Weighted cluster bounds for the extended Hubbard model on a two-dimensional net with triangles, hexagons and five sites per cell at n = 1

Spin-½ electrons move on an infinite two-dimensional lattice with sites A, B, C, D and E in each cell. Each cell's bonds, with the far end's cell offset in brackets, are of three types:
  α: A–B, A–D, B–C, B–E, C–D, D–E
  β: B–D
  γ: D–B(1,0), D–B(0,1)
Coordination numbers are 2 for A, C and E, and 6 for B and D.

  H = Σ_bonds [−t T_ij + V q_i q_j] + Σ_sites (U/2) q_i²,

with T_ij = Σ_σ (c†_iσ c_jσ + h.c.) and q_i = n_i − 1. Here t = 1, V = −0.5 and U = 6. There is n = 1 electron per site, and e is the ground-state energy per site. How well do clusters of 2 to 9 sites bound e from below?

Bounds are rounded outwards (lower ones down, upper ones up), and levels are rounded down unless marked “about”. Unless stated otherwise, gaps and percentages come from the printed numbers.

Single bonds. Sharing each site's terms equally among its bonds writes H as a sum of two-site operators h.
  α, 6 per cell (1 = A, 2 = B): h = −T_12 − 0.5 q_1 q_2 + 1.5 q_1² + 0.5 q_2². With N = 0 to 4 electrons the lowest levels are 1.5, 1 − 0.5√5 ≥ −0.1181, 1.25 − 0.25√89 ≥ −1.1085, 1 − 0.5√5 ≥ −0.1181 and 1.5.
  β, 1 per cell (1 = B, 2 = D): h = −T_12 − 0.5 q_1 q_2 + 0.5(q_1² + q_2²). The levels are 0.5, −0.5, 0.75 − 0.25√73 ≥ −1.3861, −0.5 and 0.5.
  γ, 2 per cell (1 = D, 2 = B): the same h as β.
The minima add, so e ≥ [6 × (−1.1085) − 1.3861 + 2 × (−1.3861)]/5 ≥ −2.1619.

Upper bounds come from trial states. Uncorrelated sites, filled at random so as to minimize just the on-site terms, have energy 0. A Hartree–Fock state in a doubled cell (local spins up to 0.46, hardly any net spin) gives e ≤ −0.4576. Separate strips holding 17/18 of the bonds, in matrix-product states of bond dimension 120, give e ≤ −0.4810. A gap is the distance from a lower bound to −0.4810, relative to the energy 0.4810 gained over the uncorrelated sites.

Anderson's clusters. Averaging a ground state over the lattice's symmetries keeps its energy and gives equivalent terms equal means. The equivalent sites are A ~ C ~ E and B ~ D. So if a cluster operator h has the same total coefficient, for each type of term, as one cell of H − μ Σ q_i, then 5e = ⟨h⟩, which is at least the lowest level λ of h over all sectors of particle number and Sᶻ. Each bound has its own best μ, and a cluster's means refer to a mixture of the lowest states of h with the right density. Several clusters (I, II, …) may share h, and then their λ add. In equal sharing, each of them counts once for every symmetric copy that it has per cell. The table gives the lower bound on e when each total is shared equally, and when the shares are optimized. Sites are named by position, so B10 is site B of cell (1,0).
row | sites | shape | bonds | largest sector | equal weights | optimized | gap | seconds
(a) | A00 B00 D00; A00 D00 B01 | triangle; path | 2α 1β; 1α 1γ | 9 | −1.3612 | −1.1051 | 130% | 0.1
(b) | A00 B00 D00 B01 | triangle, one dangling site | 2α 1β 1γ | 36 | −1.1581 | −1.0573 | 120% | 0.1
(c) | A00 B00 C00 D00 B01 | two triangles, one dangling site | 4α 1β 1γ | 100 | −0.9270 | −0.8188 | 70% | 0.2
(d) | A00 B00 C00 D00 E00 B01 | three triangles, one dangling site | 6α 1β 1γ | 400 | −0.8383 | −0.7321 | 52% | 0.5
(e) | A00 B00 C00 D00 E00 B01 B10 | three triangles, two dangling sites | 6α 1β 2γ | 1225 | −0.7144 | −0.6050 | 26% | 1
(f) | A00 B00 C00 D00 E00 A01 B01 D01 | four triangles | 8α 2β 1γ | 4900 | −0.9068 | −0.7195 | 50% | 10
(g) | D00 A01 B01 C01 D01 E01 B02 B11 | three triangles, three dangling sites | 6α 1β 3γ | 4900 | −0.6951 | −0.5952 | 24% | 4
(h) | D01 D10 A11 B11 C11 D11 E11 B12 B21 | three triangles, four dangling sites | 6α 1β 4γ | 15876 | −0.6838 | −0.5666 | 18% | 27
With equal weights (f) loses to some smaller cluster. Optimized, (e) with 7 sites beats every equal-weight row. At equal size, optimized (g) beats (f) despite having fewer bonds.

Number the sites as listed, from 1. Row (a) has bonds α 12 13, β 23 in I and α 12, γ 23 in II. Its optimized weights, at μ = 0.56, round to
  h on I = −3.78(T_12 + T_13)/2 − T_23 + 8.18 q_1² + 0.63(q_2² + q_3²)/2 + 0.51(q_1 q_2 + q_1 q_3)/2 − 0.5 q_2 q_3 − 1.93 q_1 − 1.83(q_2 + q_3)/2.
  h on II = −2.22 T_12 − 2 T_23 + 0.82 q_1² + 4.53 q_2² + 0.84 q_3² − 3.51 q_1 q_2 − q_2 q_3 + 0.25 q_1 + 0.39 q_2 + 0.32 q_3.
With 0, 1, 2, … electrons the lowest levels are about 12.58, 1.20, −2.462, −2.460, −2.424, −2.463, 5.06 on I; 0.72, −1.41, −3.069, −3.065, −2.48, −0.20, 2.64 on II. The proved minima give e ≥ [−2.4627 − 3.0686]/5 ≥ −1.1063. A separate certificate, not shown, has less rounded coefficients, and its own minima over all particle numbers give −1.1051.

Row (c) has bonds α 12 14 23 34, β 24, γ 45. Its optimized weights, at μ = 0.05, round to
  h = −1.64(T_12 + T_23)/2 − 4.36(T_14 + T_34)/2 − T_24 − 2 T_45 + 9(q_1² + q_3²)/2 − 0.14 q_2² + 5.31 q_4² + 0.83 q_5² − (q_1 q_2 + q_2 q_3)/2 − 2(q_1 q_4 + q_3 q_4)/2 − 0.5 q_2 q_4 − q_4 q_5 − 0.15(q_1 + q_3)/2 − 0.32 q_2 − 0.47 q_4 + 0.69 q_5.
The levels are about 10.75, 4.40, −0.85, −3.51, −4.00, −4.094, −4.098, −2.56, −0.06, 4.61, 10.25. The proved minimum gives e ≥ −4.0981/5 ≥ −0.8197. A separate certificate with less rounded coefficients gives −0.8188.

Row (d) has bonds α 12 14 23 25 34 45, β 24, γ 46. Its optimized weights, at μ = −0.28, round to
  h = −1.58(T_12 + T_23 + T_25)/3 − 4.42(T_14 + T_34 + T_45)/3 − T_24 − 2 T_46 + 9(q_1² + q_3² + q_5²)/3 − 0.04 q_2² + 5.42 q_4² + 0.62 q_6² − 2.03(q_1 q_2 + q_2 q_3 + q_2 q_5)/3 − 0.97(q_1 q_4 + q_3 q_4 + q_4 q_5)/3 − 0.5 q_2 q_4 − q_4 q_6 + 0.84(q_1 + q_3 + q_5)/3 − 0.28 q_2 − 0.04 q_4 + 0.88 q_6.
The levels are about 9.10, 3.51, −0.32, −1.99, −3.50, −3.656, −3.660, −3.663, −2.09, −0.02, 2.17, 6.26, 11.90. The proved minimum gives e ≥ −3.6628/5 ≥ −0.7326. A separate certificate with less rounded coefficients gives −0.7321.

Row (g) has bonds α 23 25 34 36 45 56, β 35, γ 13 57 58. In its certificate, at μ = 0.51, h is the sum over rows of the coefficient times the average of the operators.
operators | equal share | mean at equal shares (uncertified) | optimized coefficient, rounded
T_ij on α bonds, total −6:
  T_23, T_34, T_36 | 1/2 | 0.62 | −2.3
  T_25, T_45, T_56 | 1/2 | 0.55 | −3.7
T_ij on γ bonds, total −2:
  T_13 | 1/3 | 1.02 | −0.32
  T_57, T_58 | 2/3 | 0.89 | −1.68
q_i² on B and D, total 6:
  q_1² | 1/5 | 0.14 | 0
  q_3² | 1/5 | 0.28 | 1.11
  q_5² | 1/5 | 0.30 | 4.72
  q_7², q_8² | 2/5 | 0.12 | 0.17
q_i q_j on α bonds, total −3:
  q_2 q_3, q_3 q_4, q_3 q_6 | 1/2 | −0.04 | −2.43
  q_2 q_5, q_4 q_5, q_5 q_6 | 1/2 | −0.03 | −0.57
q_i q_j on γ bonds, total −1:
  q_1 q_3 | 1/3 | −0.09 | −0.73
  q_5 q_7, q_5 q_8 | 2/3 | −0.08 | −0.27
q_i on B and D, total −1.02:
  q_1 | 1/5 | 0.04 | 0.02
  q_3 | 1/5 | −0.07 | −0.6
  q_5 | 1/5 | −0.05 | −0.54
  q_7, q_8 | 2/5 | 0.04 | 0.1
The terms that leave no choice add −T_35 + 9(q_2² + q_4² + q_6²)/3 − 0.5 q_3 q_5 − 1.53(q_2 + q_4 + q_6)/3.
The levels are about 13.05, 7.11, 2.74, 0.34, −1.88, −2.57, −2.979, −2.978, −2.977, −2.977, −2.89, −2.80, −2.12, −0.92, 0.40, 3.34, 7.95. The proved minimum gives e ≥ −2.9788/5 ≥ −0.5958. A separate certificate with less rounded coefficients gives −0.5952. Equal weights let ⟨q_5²⟩ exceed ⟨q_7²⟩ by 0.18, and the optimum brings both to about 0.23.

Reweighting (g) gains 0.0999, or 47% of its gap at equal weights. By the unrounded bounds of separate runs, reweighting only q_i² gives 76% of that gain, only q_i gives 6%, only T_ij gives 4% and only q_i q_j gives 2%. Reweighting all but q_i² gives 11%, all but q_i gives 89%, all but T_ij gives 93% and all but q_i q_j gives 99%.

The gap 0.1142 of (g) splits among the terms of H by the difference of their uncertified means:
term | coefficient per site | mean in the bound | in the best trial state | part of the gap
T_ij on α bonds | −1.2 | 0.5334 | 0.5450 | −0.014
T_ij on β bonds | −0.2 | 0.3218 | 0.1123 | 0.042
T_ij on γ bonds | −0.4 | 0.8886 | 0.4084 | 0.192
q_i² on A, C and E | 1.8 | 0.0883 | 0.0776 | −0.019
q_i² on B and D | 1.2 | 0.2290 | 0.1627 | −0.080
q_i q_j on α bonds | −0.6 | −0.0284 | −0.0312 | 0.002
q_i q_j on β bonds | −0.1 | −0.0140 | −0.0069 | −0.001
q_i q_j on γ bonds | −0.2 | −0.0630 | −0.0221 | −0.008

Result: −0.5666 ≤ e ≤ −0.4810, a gap of 18%. The lower bound comes from row (h), by a separate certificate that is not shown. The best mean-field energy found, −0.4576, is too high by 0.0234 to 0.1090.